Local energies of the spin-(3/2, ½) XXZ chain

Each cell n ∈ ℤ has spins aₙ and bₙ of lengths 3/2 and ½ (ħ = 1), and

H = Σₙ [aˣₙbˣₙ + aʸₙbʸₙ + bˣₙaˣₙ₊₁ + bʸₙaʸₙ₊₁ + 0.5 (aᶻₙbᶻₙ + bᶻₙaᶻₙ₊₁)].

Bound the ground-state energy per cell, e, by Barta's inequality with Jastrow functions.

Bounds are rounded outwards (lower ones down, upper ones and ⟨H⟩ up). Gaps come from the printed bounds.

Turning every aₙ by π about z leaves no positive off-diagonal element. The ground state is then nonnegative, so for any ψ > 0, e is an average of the local energy Hψ/ψ per cell over configurations, and at least its minimum. For spins of length s and z component m, put ψ = φ Π √binomial(2s, s + m). A step from m to m ± 1 then contributes s ∓ m in place of a square root. A pattern lists the sites in the order a₁, b₁, a₂, … and repeats. Single and double arrows are m = ±½ and ±3/2.

For φ = 1 the local energy is 0.75 on ⇑↑, −3.75 on ⇑↓, −0.75 on ↑↑, −2.25 on ↑↓ and −3 on ⇑↓↑↓, and a search of all patterns finds nothing lower than −3.75.

For φ = Πₙ u^((aᶻₙ)²), lowering aᶻₙ and raising bᶻₙ multiplies φ by u^(−2aᶻₙ + 1); lowering bᶻₙ and raising aᶻₙ₊₁, by u^(2aᶻₙ₊₁ + 1) (with the values before the move).

pattern | local energy | at u = 3/2
⇑↑ | 0.75 | 0.7500
⇑↓ | −0.75 − 3u⁻² | −2.0833
↑↑ | 0.25 − u² | −2.0000
↑↓ | −2.25 | −2.2500
⇑↓↑↓ | −1.5 − 1.5u⁻² | −2.1667
↑↑↑↓ | −1 − 0.5u² | −2.1250

Each piece of the local energy depends on at most two consecutive spins, so a configuration is a path through overlapping words, and the lowest is a cycle. The table shows a few, including the lowest from a search of them all, the pattern ↑↓, so e ≥ −2.25.

For φ = Πₙ u^(2 (aᶻₙbᶻₙ + bᶻₙaᶻₙ₊₁)), lowering aᶻₙ and raising bᶻₙ multiplies φ by u^(−2bᶻₙ₋₁ + 2aᶻₙ + 2aᶻₙ₊₁ − 1); lowering bᶻₙ and raising aᶻₙ₊₁, by u^(−2aᶻₙ − 2aᶻₙ₊₁ + 2bᶻₙ₊₁ − 1).

pattern | local energy | at u = 13/15
⇑↑ | 0.75 | 0.7500
⇑↓ | −0.75 − 3u⁶ | −2.0213
↑↑ | 0.25 − u⁻² | −1.0814
↑↓ | −0.25 − 2u² | −1.7522
⇑↑⇓↓ | −1.5u⁻² | −1.9970
⇑↓↑↓ | −0.5 − 2.5u⁴ | −1.9104

With words of four spins, the search finds no cycle below the pattern ⇑↓, so e ≥ −2.0213.

For φ = Πₙ u^(2 (aᶻₙbᶻₙ + bᶻₙaᶻₙ₊₁)) v^(2 bᶻₙbᶻₙ₊₁), lowering aᶻₙ and raising bᶻₙ multiplies φ by u^(−2bᶻₙ₋₁ + 2aᶻₙ + 2aᶻₙ₊₁ − 1) v^(2bᶻₙ₋₁ + 2bᶻₙ₊₁); lowering bᶻₙ and raising aᶻₙ₊₁, by u^(−2aᶻₙ − 2aᶻₙ₊₁ + 2bᶻₙ₊₁ − 1) v^(−2bᶻₙ₋₁ − 2bᶻₙ₊₁).

pattern | local energy | at u = 9/11, v = 10/11
⇑↑ | 0.75 | 0.7500
⇑↓ | −0.75 − 3u⁶v⁻² | −1.8389
↑↑ | 0.25 − u⁻²v⁻² | −1.5575
↑↓ | −0.25 − 2u²v⁻² | −1.8700
↑↑↑↓↓↓ | −0.25 − (1/3)u⁻⁴v² − (2/3)u⁻² | −1.8606
↑↑⇓↑↑↓↓↓ | −0.625 − 0.5u⁻² − 0.75u² | −1.8740

With words of five spins, the search finds no cycle below the pattern ↑↑⇓↑↑↓↓↓, so e ≥ −1.8740.

A matrix-product state of bond dimension 32 gives e ≤ −1.797. Each row below optimizes one factor for every product of z components of its type and of even degree. Distances count places in the order above. The factors printed above were simplified, so a row of the same type can do better. A gap is the distance to −1.797 as a fraction of |e| ≈ 1.797.

products | factors | e ≥ | gap | some lowest patterns | ⟨H⟩ in ψ | time
one site | 1 | −2.25 | 25% | ↓↑, ⇓↑ | −1.285 | 0.01 s
pairs, distance ≤ 1 | 3 | −2.006 | 12% | ⇓↑, ↑↑↓↓, ↑↓↓↑ | −1.719 | 0.02 s
pairs, distance ≤ 2 | 5 | −1.866 | 3.8% | ↑↓, ↑↑↑↓↓↓, ⇑↓⇑↓↓↑↑↑↓↓ | −1.747 | 0.04 s
pairs, distance ≤ 3 | 7 | −1.865 | 3.8% | ↑↑↑↓↓↓, ↑↑↓↓↓↑, ↑↑↓↓↑↓↓↑ | −1.763 | 0.09 s
pairs, distance ≤ 4 | 9 | −1.840 | 2.4% | ↑↓, ↑↑↓↓, ↑↓↓↑ | not computed | 0.9 s
degree ≤ 4, distance ≤ 2 | 13 | −1.862 | 3.6% | ↑↓, ⇑↑⇓↓, ⇑↓↑↓ | −1.757 | 0.3 s
degree ≤ 4, distance ≤ 3 | 25 | −1.840 | 2.4% | ⇑↑↓↓↓↓, ⇑↓↓↓↓↑, ↑↑↓↑↓↓ | −1.771 | 1 s

So local energies and that state give −1.840 ≤ e ≤ −1.797. The lower bound comes from the optimized factors of the row “pairs, distance ≤ 4”, by a separate certificate that is not printed. For comparison, locally translation-invariant density matrices on six spins give e ≥ −1.824 (0.4 s), a gap of 0.027, which is 1.6 times narrower than the 0.043 of local energies. Altogether, with those density matrices, −1.824 ≤ e ≤ −1.797.